Conserved strings in an Ising–XXZ model on an open chain of five sites

Each site has a spin ½ with Pauli matrices X, Y, Z, and a string is a product of these. Find the lowest eigenvalue E₀, and the next, of
  (a) H = 2Z₁Z₂ + Z₂Z₃ + Z₃Z₄ + 2Z₄Z₅ + X₁X₂ + Y₁Y₂ + X₄X₅ + Y₄Y₅
  (b) H = 3Z₁Z₂ + 3Z₂Z₃ + 3Z₃Z₄ + 3Z₄Z₅ + 2X₄X₅ + 2Y₄Y₅ + 2X₁X₂ + 2Y₁Y₂
  (c) H = −2Z₁Z₂ − 2Z₂Z₃ − 2Z₃Z₄ − 2Z₄Z₅ + 3X₄X₅ + 3Y₄Y₅ + 3X₁X₂ + 3Y₁Y₂

Lower bounds are rounded down. Percentages come from the rounded numbers as printed.

(a) A sum Σ aP of mutually anticommuting strings squares to Σ a², so it is at least −√(Σ a²). Splitting the terms into such groups,
  Y₁Y₂ + Z₂Z₃ ≥ −√(1 + 1) = −√2
  Z₃Z₄ + X₄X₅ ≥ −√(1 + 1) = −√2
  X₁X₂ + 2Z₁Z₂ + 2Z₄Z₅ + Y₄Y₅ ≥ −6 (term by term)
and E₀ ≥ −6 − 2√2 ≥ −8.8285.

The independent strings q₁ = Z₁Z₂ and q₂ = Z₄Z₅ commute with each other and with every term, so each can be set to ±1. Since Y₁Y₂ = −q₁·X₁X₂, Y₄Y₅ = −q₂·X₄X₅, Z₁Z₂ = q₁, Z₄Z₅ = q₂,
  H = 2q₁ + 2q₂ + Z₂Z₃ + (1 − q₁)X₁X₂ + Z₃Z₄ + (1 − q₂)X₄X₅.
Here Z₂Z₃ and X₁X₂ anticommute, and Z₃Z₄ and X₄X₅ anticommute, while the two groups commute. In a sector both groups and their product are traceless, so each gives a square root with either sign.

Each row is a sector. Its lowest level is the constant, if any, minus the length of each vector of coefficients.
q₁ q₂ | constant | coefficients of Z₂Z₃, X₁X₂ | coefficients of Z₃Z₄, X₄X₅ | lowest level
+ + | 4 | (1, 0) | (1, 0) | 2
+ − | 0 | (1, 0) | (1, 2) | −1 − √5 ≈ −3.236
− + | 0 | (1, 2) | (1, 0) | −1 − √5 ≈ −3.236
− − | −4 | (1, 2) | (1, 2) | −4 − 2√5 ≈ −8.472

Each choice of the q's and of the roots' signs holds two states. So E₀ = −4 − 2√5 ≈ −8.4721, with two states. The next level is −4, from a positive root in the row (− −), and the gap is 2√5 ≈ 4.4721. The first bound was 4.2% too low.

(b) Grouping the terms,
  2Y₁Y₂ + 3Z₂Z₃ ≥ −√(4 + 9) = −√13
  3Z₃Z₄ + 2X₄X₅ ≥ −√(9 + 4) = −√13
  2X₁X₂ + 3Z₁Z₂ + 3Z₄Z₅ + 2Y₄Y₅ ≥ −10 (term by term)
and E₀ ≥ −10 − 2√13 ≥ −17.2112.

Since Y₄Y₅ = −q₂·X₄X₅, Y₁Y₂ = −q₁·X₁X₂, Z₁Z₂ = q₁, Z₄Z₅ = q₂,
  H = 3q₁ + 3q₂ + 3Z₂Z₃ + (2 − 2q₁)X₁X₂ + 3Z₃Z₄ + (2 − 2q₂)X₄X₅.

q₁ q₂ | constant | coefficients of Z₂Z₃, X₁X₂ | coefficients of Z₃Z₄, X₄X₅ | lowest level
+ + | 6 | (3, 0) | (3, 0) | 0
+ − | 0 | (3, 0) | (3, 4) | −8
− + | 0 | (3, 4) | (3, 0) | −8
− − | −6 | (3, 4) | (3, 4) | −16

Each choice of the q's and of the roots' signs holds two states. So E₀ = −16, with two states. The next level is −8, and the gap is 8. The first bound was 7.6% too low.

(c) Grouping the terms,
  3Y₁Y₂ − 2Z₂Z₃ ≥ −√(9 + 4) = −√13
  −2Z₃Z₄ + 3X₄X₅ ≥ −√(4 + 9) = −√13
  3X₁X₂ − 2Z₁Z₂ − 2Z₄Z₅ + 3Y₄Y₅ ≥ −10 (term by term)
and E₀ ≥ −10 − 2√13 ≥ −17.2112.

As before,
  H = −2q₁ − 2q₂ − 2Z₂Z₃ + (3 − 3q₁)X₁X₂ − 2Z₃Z₄ + (3 − 3q₂)X₄X₅.

q₁ q₂ | constant | coefficients of Z₂Z₃, X₁X₂ | coefficients of Z₃Z₄, X₄X₅ | lowest level
+ + | −4 | (−2, 0) | (−2, 0) | −8
+ − | 0 | (−2, 0) | (−2, 6) | −2 − 2√10 ≈ −8.325
− + | 0 | (−2, 6) | (−2, 0) | −2 − 2√10 ≈ −8.325
− − | 4 | (−2, 6) | (−2, 6) | 4 − 4√10 ≈ −8.649

Each choice of the q's and of the roots' signs holds two states. So E₀ = 4 − 4√10 ≈ −8.6491, with two states. The next level is −2 − 2√10, and the gap is −6 + 2√10 ≈ 0.3246. The first bound was 99% too low.